Six quantum particles joined as a network of 8 bonds: bounds from springs

Six distinguishable particles of mass 1, except that number 2 has mass 10, move in the one-dimensional continuum at zero total momentum. They are bonded along 12, 13, 23, 24, 25, 34, 35, 36, and H = Σpᵢ²/2mᵢ + Σ_bonds v(r), with ħ = 1. Bound the ground-state energy E for v = √r and v = r⁴.

Bounds are rounded outwards (lower ones down, upper ones up), and the constants in their formulas in the safe direction. Percentages come from the printed numbers.

If the kinetic energy is at least Σap², with each p conjugate to its bond, then E is at least the sum of the lowest levels e(a) of ap² + v. The naive split divides each particle's 1/2m equally among its bonds. Any springs kr²/2 on the bonds give a split that wastes nothing: if their ground state has ⟨r²⟩ = (1/2)D on a bond, then a = kD²/2 and p = Σₗ⟨rₗ·r⟩pₗ/⟨r²⟩ (optimized Hall–Post). In the tables D, a and e are rounded down in turn, and sums count each bond of a row. For k = 1 the normal modes' z = ω² solve (z − 2)²(10z³ − 84z² + 158z − 75) = 0, and are 0.741, 1.70, 2, 2, 5.96, so Σω = ΣD ≈ 7.434.
bonds | naive a | D | a
12, 24, 25 | 1/4 + 1/80 = 21/80 | 0.80295 | 0.32236
13, 34, 35 | 1/4 + 1/10 = 7/20 | 1.04827 | 0.54943
23 | 1/80 + 1/10 = 9/80 | 0.60130 | 0.18078
36 | 1/10 + 1/2 = 3/5 | 1.27889 | 0.81777

For v = √r, scaling gives e(a) ≥ 1.05961 a^(1/5). The best springs obey k ∝ 1/D^(3/4), solved by iteration (0.05 s) and rounded.
bond | naive e | e at k = 1 | tuned k | D | a | e
12 (×3) | 0.8109 | 0.84491 | 0.79 | 0.93220 | 0.34325 | 0.85559
13 (×3) | 0.8589 | 0.94000 | 0.63 | 1.25839 | 0.49881 | 0.92200
23 | 0.6845 | 0.75262 | 1 | 0.68199 | 0.23255 | 0.79149
36 | 0.9567 | 1.01782 | 0.48 | 1.80928 | 0.78563 | 1.00969
Summing over bonds gives E ≥ 6.6506 (naive), 7.12517 (k = 1) and 7.13395 (tuned k). Parabolas α + 1.2 kr²/2 that touch v lie above it, so envelope theory gives Σα + (1/2)Σω ≤ 5.0539 + 3.0691 × √1.2, and E ≤ 8.4160. A Gaussian with variances sD has ⟨H⟩ ≤ 0.76727/s + 6.7368 s^(1/4), so E ≤ 7.1958 at s = 0.533. Write it as exp(−ρ²/4s). Any function of this hyperradius ρ sees at most −0.61382∇² + 4.6822 √ρ in 5 dimensions, the operator that reproduces those terms, so E ≤ 7.1745. A sum of 50 Gaussians reaches 7.1536 (14 s).
Thus 7.13395 ≤ E ≤ 7.1536. Relative to the best upper bound, the three splits fall short by 7.0%, 0.40% and 0.27%, and the envelope misses by 18%. Tuning the springs closes 31% of the gap left at k = 1.

For v = r⁴, scaling gives e(a) ≥ 1.06036 a^(2/3). The best springs obey k ∝ D, solved by iteration (0.05 s) and rounded.
bond | naive e | e at k = 1 | tuned k | D | a | e
12 (×3) | 0.4347 | 0.49851 | 0.71 | 0.92242 | 0.30205 | 0.47735
13 (×3) | 0.5266 | 0.71131 | 0.89 | 1.15787 | 0.59659 | 0.75145
23 | 0.2471 | 0.33901 | 0.54 | 0.70494 | 0.13417 | 0.27790
36 | 0.7543 | 0.92727 | 1 | 1.29297 | 0.83588 | 0.94091
Summing over bonds gives E ≥ 3.8853 (naive), 4.89574 (k = 1) and 4.90521 (tuned k). Parabolas α + 1.89 kr²/2 that touch v lie below it, so envelope theory gives Σα + (1/2)Σω ≥ −1.1566 + 3.3649 × √1.89, and E ≥ 3.4693. A Gaussian with variances sD has ⟨H⟩ ≤ 0.84124/s + 26.230 s², so E ≤ 5.0040 at s = 0.252. Functions of its hyperradius see at most −0.67300∇² + 0.74943 ρ⁴ in 5 dimensions, so E ≤ 4.9587. A sum of 50 Gaussians reaches 4.9298 (2.0 s).
Thus 4.90521 ≤ E ≤ 4.9298. Relative to the best upper bound, the three splits fall short by 21%, 0.69% and 0.50%, and the envelope misses by 30%. Tuning the springs closes 28% of the gap left at k = 1.